A massless particle in a hollow exponential well: local-energy bounds for a nonlocal operator

In the continuum in three dimensions (ħ = c = 1), H = |p| + V(r), where |p| = √(−∇²) and V = −30r e^(−r). Bound the lowest level E for ℓ = 0, ℓ = 1 and ℓ = 3. Gaps are relative to the binding energy.

Bounds are rounded outwards (lower ones down, upper ones up). Gaps come from the printed numbers.

Dividing out r^ℓ turns each sector into the radial problem in D = 3 + 2ℓ dimensions. The kernel of |p| is negative off the diagonal, so Barta's inequality survives: E ≥ inf L, with L = V + (|p|ψ)/ψ, for any positive ψ. Take ψ = z^h Q(z), with z = a²/(a² + r²), h = (D + 1)/2 and a polynomial Q. Since z^h is the Poisson kernel, |p| acts on it by a derivative in a, and further derivatives give |p|z^(h+j) = z^h Tⱼ(z)/a, with T₀ = 2hz − 1 and Tⱼ₊₁ = Tⱼ + [Tⱼ/2 − (1 − z)(hTⱼ + zTⱼ′)]/(h + j). For each number of terms, a is chosen anew and linear programs choose Q, which is rounded to integers, and interval arithmetic proves each infimum. The tables show L at a few radii, the Ritz upper bound from the same functions, and the gap between the two bounds.

For ℓ = 0, D = 3, and the recursion starts with T₀ = −1 + 4z, T₁ = −1/4 − 2z + 6z², T₂ = −1/8 − z/2 − 3z² + 8z³ and T₃ = −5/64 − z/4 − 3z²/4 − 4z³ + 10z⁴.
- a = 1.5 and Q = 1 give L = V + (−2 + 8z)/3 ≥ −9.92, tightest at r ≈ 1.1. This ψ has ⟨|p|⟩ = 1 and ⟨V⟩ ≈ −9.4119.
- a = 1.2 and Q = 10 − 9z give L = V + (−155 + 1160z − 1080z²)/(24Q) ≥ −9.71, tightest at r ≈ 1.1.
- a = 0.8 and Q = 8 − 18z + 11z² give L = V + (−195 + 2500z − 5640z² + 3520z³)/(32Q) ≥ −9.58, tightest at r ≈ 1.2.
- a = 2 and Q = 17 − 98z + 187z² − 105z³ give L = V + (−491 + 12592z − 68496z² + 122624z³ − 67200z⁴)/(128Q) ≥ −9.33, tightest at r ≈ 1.1.
- a = 1.5 and Q = 29 − 267z + 913z² − 1244z³ + 691z⁴ − 120z⁵ give L ≥ −9.194, tightest at r ≈ 1.2 and 2.1.
terms | L(0.2) | L(0.6) | L(1.2) | L(3) | L(6) | lower | upper | gap | lower bound's time
1 | −2.96 | −8.25 | −9.88 | −4.61 | −0.96 | −9.92 | −8.411 | 17% | 7 ms
2 | −6.55 | −8.66 | −9.67 | −4.55 | −0.93 | −9.71 | −8.529 | 13% | 0.1 s
3 | −1.15 | −9.32 | −9.57 | −4.72 | −1.07 | −9.58 | −8.845 | 8.1% | 0.2 s
4 | −9.07 | −8.75 | −9.32 | −5.17 | −0.27 | −9.33 | −9.078 | 2.8% | 0.3 s
6 | −6.815 | −9.177 | −9.188 | −5.492 | −0.379 | −9.194 | −9.1314 | 0.69% | 0.6 s
With up to eight terms Ritz reaches −9.1335, which leaves a gap of 0.66% of the binding energy, itself about 9.13.

For ℓ = 1, D = 5, and the recursion starts with T₀ = −1 + 6z, T₁ = −1/6 − 2z + 8z², T₂ = −1/16 − 3z/8 − 3z² + 10z³ and T₃ = −1/32 − 3z/20 − 3z²/5 − 4z³ + 12z⁴.
- a = 1.5 and Q = 1 give L = V + (−2 + 12z)/3 ≥ −9.08, tightest at r ≈ 1.2. This ψ has ⟨|p|⟩ = 5/3 and ⟨V⟩ ≈ −9.7100.
- a = 1.2 and Q = 10 − 9z give L = V + (−85 + 780z − 720z²)/(12Q) ≥ −8.96, tightest at r ≈ 1.2.
- a = 1 and Q = 17 − 35z + 19z² give L = V + (−593 + 7914z − 16176z² + 9120z³)/(48Q) ≥ −8.85, tightest at r ≈ 1.2.
- a = 2 and Q = 52 − 289z + 528z² − 288z³ give L = V + (−835 + 22056z − 111696z² + 192960z³ − 103680z⁴)/(60Q) ≥ −8.63, tightest at r ≈ 1.1.
- a = 1.5 and Q = 13 − 123z + 433z² − 625z³ + 384z⁴ − 81z⁵ give L ≥ −8.529, tightest at r ≈ 1.2 and 2.1.
terms | L(0.25) | L(0.8) | L(1.5) | L(3) | L(8) | lower | upper | gap | lower bound's time
1 | −2.62 | −8.34 | −8.71 | −4.35 | −0.61 | −9.08 | −8.043 | 12% | 8 ms
2 | −5.77 | −8.35 | −8.63 | −4.40 | −0.66 | −8.96 | −8.156 | 9.5% | 0.2 s
3 | −2.80 | −8.60 | −8.55 | −4.41 | −0.68 | −8.85 | −8.316 | 6.3% | 0.2 s
4 | −8.33 | −8.41 | −8.51 | −4.24 | −0.03 | −8.63 | −8.448 | 2.1% | 0.3 s
6 | −5.490 | −8.511 | −8.491 | −4.890 | −0.106 | −8.529 | −8.4928 | 0.43% | 0.6 s
With up to eight terms Ritz reaches −8.4942, which leaves a gap of 0.41% of the binding energy, itself about 8.49.

For ℓ = 3, D = 9, and the recursion starts with T₀ = −1 + 10z, T₁ = −1/10 − 2z + 12z², T₂ = −1/40 − z/4 − 3z² + 14z³ and T₃ = −1/112 − z/14 − 3z²/7 − 4z³ + 16z⁴.
- a = 1.5 and Q = 1 give L = V + (−2 + 20z)/3 ≥ −7.49, tightest at r ≈ 1.3. This ψ has ⟨|p|⟩ = 3 and ⟨V⟩ ≈ −9.8770.
- a = 2.5 and Q = 6 − 22z + 21z² give L = V + (−173 + 3950z − 13080z² + 11760z³)/(100Q) ≥ −7.29, tightest at r ≈ 1.3.
- a = 2 and Q = 28 − 155z + 281z² − 152z³ give L = V + (−5087 + 148570z − 738600z² + 1271760z³ − 680960z⁴)/(560Q) ≥ −7.178, tightest at r ≈ 1.2.
- a = 1.5 and Q = 382 − 3855z + 14783z² − 24698z³ + 18753z⁴ − 5357z⁵ give L ≥ −7.1064, tightest at r ≈ 1.3 and 2.0.
- With two terms the search removed under 15% of the error, so no bound is listed.
terms | L(0.25) | L(0.8) | L(1.5) | L(3) | L(8) | lower | upper | gap | lower bound's time
1 | −0.02 | −6.26 | −7.37 | −3.81 | −0.52 | −7.49 | −6.877 | 8.6% | 10 ms
3 | −0.99 | −6.50 | −7.20 | −3.34 | 0.12 | −7.29 | −7.020 | 3.8% | 0.3 s
4 | −6.434 | −6.873 | −7.130 | −3.299 | 0.041 | −7.178 | −7.0711 | 1.5% | 0.3 s
6 | −6.666 | −7.1015 | −7.1022 | −3.902 | −0.035 | −7.1064 | −7.0932 | 0.19% | 1.0 s
With up to eight terms Ritz reaches −7.0940, which leaves a gap of 0.17% of the binding energy, itself about 7.10.

The step from ℓ = 0 to ℓ = 1 is between 0.604 and 0.700.